The monomer–dimer gas on a two-dimensional net with coordination 2 and 4

The infinite net has sites A to E in each cell (r₁,r₂). The bonds are A–B, A–C, A–D(0,−1), A–E(0,−1), B–C, C–D, C–E, D–E, D–E(−1,0) and their translates, where a bare letter means cell 0. Dimers cover bonds, no two sharing a site, with activity z = 1. Bound the pressure p = lim (ln Z)/N per site.

Bounds are rounded outwards (lower ones down, upper ones up). Gaps and percentages come from the printed numbers.

By Heilmann–Lieb the matching polynomial's roots are real, with squares x ≤ 4(4 − 1) = 12. So p is the mean of g(x) = ½ ln(1 + x), whose derivatives alternate in sign. By Godsil, ⟨xᵏ⟩ counts closed walks of length 2k on the tree of self-avoiding paths.

From A or C, the paths of 1, 2, … steps number 4, 10, 24, 60, 140, and the closed walks of 2, 4, … steps 4, 4² + 1 + 3×3 = 26, 4³ + 2×4×10 + 1² + 3×3² + 24 = 196, then 1596 and 13618.
From B, the paths of 1, 2, … steps number 2, 6, 16, 44, 108, and the closed walks of 2, 4, … steps 2, 2² + 2×3 = 10, 2³ + 2×2×6 + 2×3² + 16 = 66, then 498 and 4054.
From D or E, the paths of 1, 2, … steps number 4, 12, 28, 62, 148, and the closed walks of 2, 4, … steps 4, 4² + 4×3 = 28, 4³ + 2×4×12 + 4×3² + 28 = 224, then 1898 and 16624.
With three rings of 3 bonds per cell, the mean first departs from that on the tree of all non-reversing paths at k = 3: 924/5 − 6×3/5 = 906/5.

For k = 0, 1, …, the moments mₖ = ⟨xᵏ⟩ begin 1, 18/5, 118/5, 906/5, 7486/5, 64538/5, 114410, 1034206. The means of (12 − x)xᵏ begin 42/5, 98/5, 102, 3386/5, 25294/5, 202406/5.

A Gauss, Radau or Lobatto rule replaces the spectrum by a few weighted nodes with the same moments up to order K, fixing none, one or both ends of x's range as nodes. The others are the roots of a polynomial that is orthogonal under the weight which vanishes at those ends. The rule integrates a Hermite interpolant of g, whose remainder has one sign, so rules with a node at 0 give lower bounds and the others upper bounds.
K = 1: Lobatto gives (7/10) g(0) + (3/10) g(12), so p ≥ 0.384.
   Gauss gives g(18/5), so p ≤ 0.764.
K = 2: Radau gives (133/295) g(0) + (162/295) g(59/9), so p ≥ 0.555.
   Radau gives (126/145) g(7/3) + (19/145) g(12) ≈ 0.5231 + 0.1680, so p ≤ 0.692.
K = 3: Lobatto gives 0.3861 g(0) + 0.5542 g(255/49) + (298/4995) g(12) ≈ 0 + 0.5058 + 0.0765, so p ≥ 0.582.
   Gauss, from the roots of 133x² − 1203x + 1192, gives 0.6361 g(1.133) + 0.3639 g(7.912) ≈ 0.241 + 0.398, so p ≤ 0.639.
K = 4: Radau, from the roots of 149x² − 1740x + 3907, gives 0.29675 g(0) + 0.44184 g(3.033) + 0.26141 g(8.645) ≈ 0 + 0.308 + 0.296, so p ≥ 0.604.
   Radau, from the roots of 1477x² − 11529x + 8966, gives 0.5733 g(0.8760) + 0.39883 g(6.930) + 0.027835 g(12) ≈ 0.180 + 0.413 + 0.036, so p ≤ 0.629.
K = 5: Lobatto, from the roots of 4483x² − 46997x + 89684, gives 0.26897 g(0) + 0.41726 g(2.509) + 0.30109 g(7.975) + 0.012676 g(12) ≈ 0 + 0.262 + 0.330 + 0.016, so p ≥ 0.608.
   Gauss, from the roots of 5797x³ − 82231x² + 283472x − 130264, gives 0.4647 g(0.5413) + 0.3353 g(4.581) + 0.2000 g(9.063) ≈ 0.101 + 0.288 + 0.231, so p ≤ 0.620.
K = 6: Radau, from the roots of 32566x³ − 546783x² + 2583116x − 2956187, gives 0.2233 g(0) + 0.35392 g(1.6853) + 0.26457 g(5.7707) + 0.158215 g(9.33403) ≈ 0 + 0.17480 + 0.25301 + 0.18475, so p ≥ 0.6125.
   Radau, from the roots of 723676x³ − 9424503x² + 28823711x − 11157002, gives 0.43016 g(0.45139) + 0.32721 g(3.9713) + 0.236842 g(8.60040) + 0.005787 g(12) ≈ 0.08012 + 0.26237 + 0.26785 + 0.00742, so p ≤ 0.6178.

Gaps are relative to the last row's midpoint, p ≈ 0.615, and some odd K are skipped.
K | p ≥ | p ≤ | gap/p
6 | 0.6125 | 0.6178 | 0.86%
7 | 0.6134 | 0.6159 | 0.41%
8 | 0.6143 | 0.6155 | 0.20%
10 | 0.61469 | 0.61498 | 0.047%
12 | 0.614786 | 0.614857 | 0.012%
14 | 0.614809 | 0.614828 | 0.0031%
16 | 0.6148155 | 0.6148202 | 0.00076%
These rules and 16 exact moments took 0.6 s. The Mayer series begins 9/5 − 59/10 + 151/5 − 3743/20 ≈ −161.1, with growing terms. At K = 8, knowing only x ≤ 24 gives p ≤ 0.6158, and having no ceiling p ≤ 0.6159, which multiply the gap by 1.3 and 1.3.

The covered share of the sites is ρ = ⟨zx/(1 + zx)⟩. Its derivatives in x alternate too, and the rules without the top node are Padé approximants. These are the first few.
ρ ≤ 18z/(5 + 18z) ≤ 0.7827
ρ ≥ 162z/(45 + 295z) ≥ 0.4764
ρ ≤ (2394z + 5960z²)/(665 + 6015z + 5960z²) ≤ 0.6610
ρ ≥ (2682z + 13738z²)/(745 + 8700z + 19535z²) ≥ 0.5665
ρ ≤ (104346z + 796112z² + 651320z³)/(28985 + 411155z + 1417360z² + 651320z³) ≤ 0.6186
K = 16 gives 0.600409 ≤ ρ ≤ 0.600457. The Bethe approximation, which ignores rings, gives p ≈ 0.6198, and that lies 0.81% of p above the upper bound.